The Neumann gap of a polyomino of 24 squares

· · · · A · · ·
· · · B C D · ·
· E · F G H I ·
J K L M N O P Q
· · R S T U · ·
· · V W X · · ·

With ∂ψ/∂n = 0 on the boundary of these 24 unit squares, the continuum −∇² has λ₁ = 0. Bound λ₂. Where does the comparison with a graph lose?

Bounds are rounded outwards (lower ones down, upper ones up). Widths come from the printed bounds.

Let m be the mean of ψ on a square. Over adjacent pairs, Σ(m − m′)² ≤ ∫|∇ψ|², and the variance within the squares is at most ∫|∇ψ|²/π². Adding the variances between and within them gives 1/λ₂ ≤ 1/a + 1/π², where a is the gap of the squares' graph Laplacian.

Dropping BF, DH, FM, HO, IP, LR, MS, OU, VW and WX leaves a tree. Join every pair of squares by its path. By Cauchy–Schwarz, 24/a is at most the largest total length of the paths through one link.

link | smaller side | sizes | each side's summed distances to it | total length
GN | ABCDFGHI | 8, 16 | 11, 37 | 8×16 + 16×11 + 8×37 = 600
NT | RSTUVWX | 7, 17 | 10, 39 | 7×17 + 17×10 + 7×39 = 562
MN | EJKLM | 5, 19 | 9, 42 | 5×19 + 19×9 + 5×42 = 476
LM | EJKL | 4, 20 | 5, 61 | 4×20 + 20×5 + 4×61 = 424
ST | RSVW | 4, 20 | 4, 58 | 4×20 + 20×4 + 4×58 = 392
CG | ABCD | 4, 20 | 3, 57 | 4×20 + 20×3 + 4×57 = 368
KL | EJK | 3, 21 | 2, 81 | 3×21 + 21×2 + 3×81 = 348
NO | OPQ | 3, 21 | 3, 50 | 3×21 + 21×3 + 3×50 = 276
RS | RV | 2, 22 | 1, 79 | 2×22 + 22×1 + 2×79 = 224
OP | PQ | 2, 22 | 1, 71 | 2×22 + 22×1 + 2×71 = 208
GH | HI | 2, 22 | 1, 61 | 2×22 + 22×1 + 2×61 = 188
EK | E | 1, 23 | 0, 103 | 23 + 103 = 126
JK | J | 1, 23 | 0, 103 | 23 + 103 = 126
RV | V | 1, 23 | 0, 101 | 23 + 101 = 124
PQ | Q | 1, 23 | 0, 93 | 23 + 93 = 116
HI | I | 1, 23 | 0, 83 | 23 + 83 = 106
SW | W | 1, 23 | 0, 81 | 23 + 81 = 104
AC | A | 1, 23 | 0, 79 | 23 + 79 = 102
BC | B | 1, 23 | 0, 79 | 23 + 79 = 102
CD | D | 1, 23 | 0, 79 | 23 + 79 = 102
TU | U | 1, 23 | 0, 65 | 23 + 65 = 88
TX | X | 1, 23 | 0, 65 | 23 + 65 = 88
FG | F | 1, 23 | 0, 63 | 23 + 63 = 86

So a ≥ 1/25 and λ₂ ≥ 0.0398. The full Laplacian has the diagonal (1, 2, 4, 2, 1, 3, 4, 4, 2, 1, 3, 3, 4, 4, 4, 3, 1, 3, 4, 4, 2, 2, 3, 2). With 0.156 taken off it, the pivots are 0.844, 1.84, 2.12, 1.37, 0.844, 2.11, 2.35, 2.19, 1.39, 0.844, 0.474, 0.736, 1.70, 1.94, 1.82, 0.567, −0.919, 2.17, 4.10, 3.90, 1.11, 0.725, 0.187, 0.153. Only Q's is negative, so a > 0.156 and λ₂ ≥ 0.153. From above, try a bilinear ψ with these corner values:

  ·   ·   ·   · −10  −9   ·   ·   ·
  ·   ·   ·  −7  −8  −9  −9   ·   ·
  ·  20  21  −5  −6  −8  −9 −10   ·
 23  21  16   3  −3  −6  −9 −11 −12
 23  21  12   6   0  −4  −7 −11 −12
  ·   ·   7   6   2  −1  −4   ·   ·
  ·   ·   6   5   3   2   ·   ·   ·

Summed from A to X, ∫|∇ψ|² = (10 + 30 + 28 + 4 + 84 + 280 + 76 + 34 + 16 + 24 + 334 + 592 + 270 + 112 + 78 + 64 + 6 + 136 + 160 + 112 + 108 + 12 + 58 + 52)/6 = 1340/3, ∫ψ² = (2920 + 1536 + 2176 + 2758 + 13722 + 406 + 1228 + 2320 + 3430 + 17436 + 11188 + 3364 + 216 + 436 + 1560 + 3280 + 4764 + 2224 + 520 + 76 + 630 + 1302 + 604 + 106)/36 = 39101/18 and ∫ψ = −5/4. Without its mean, ψ gives λ₂ ≤ 0.206. On triangles of diameter h, Crouzeix–Raviart elements with Liu's correction, and conforming linear ones, give these lower and upper bounds:

h | edges | lower | upper | width/upper | time
1 | 159 | 0.166 | 0.209 | 21% | 10 ms
1/2 | 606 | 0.178 | 0.196 | 9.2% | 30 ms
1/4 | 2364 | 0.1835 | 0.1901 | 3.5% | 60 ms
1/8 | 9336 | 0.1854 | 0.1881 | 1.4% | 0.5 s (also bounding λ₃ to λ₆)

Test each step on an accurate normalized trial state, of energy 0.1868 (uncertified). Its Σ(m − m′)² is 0.157, which is 84% of that energy. Its means carry 98.6% of the norm, and their Rayleigh quotient on the graph is 0.159, against a ≈ 0.156. The largest jumps in m are 0.19 at KL, 0.17 at LM, 0.097 at FM and 0.096 at MN.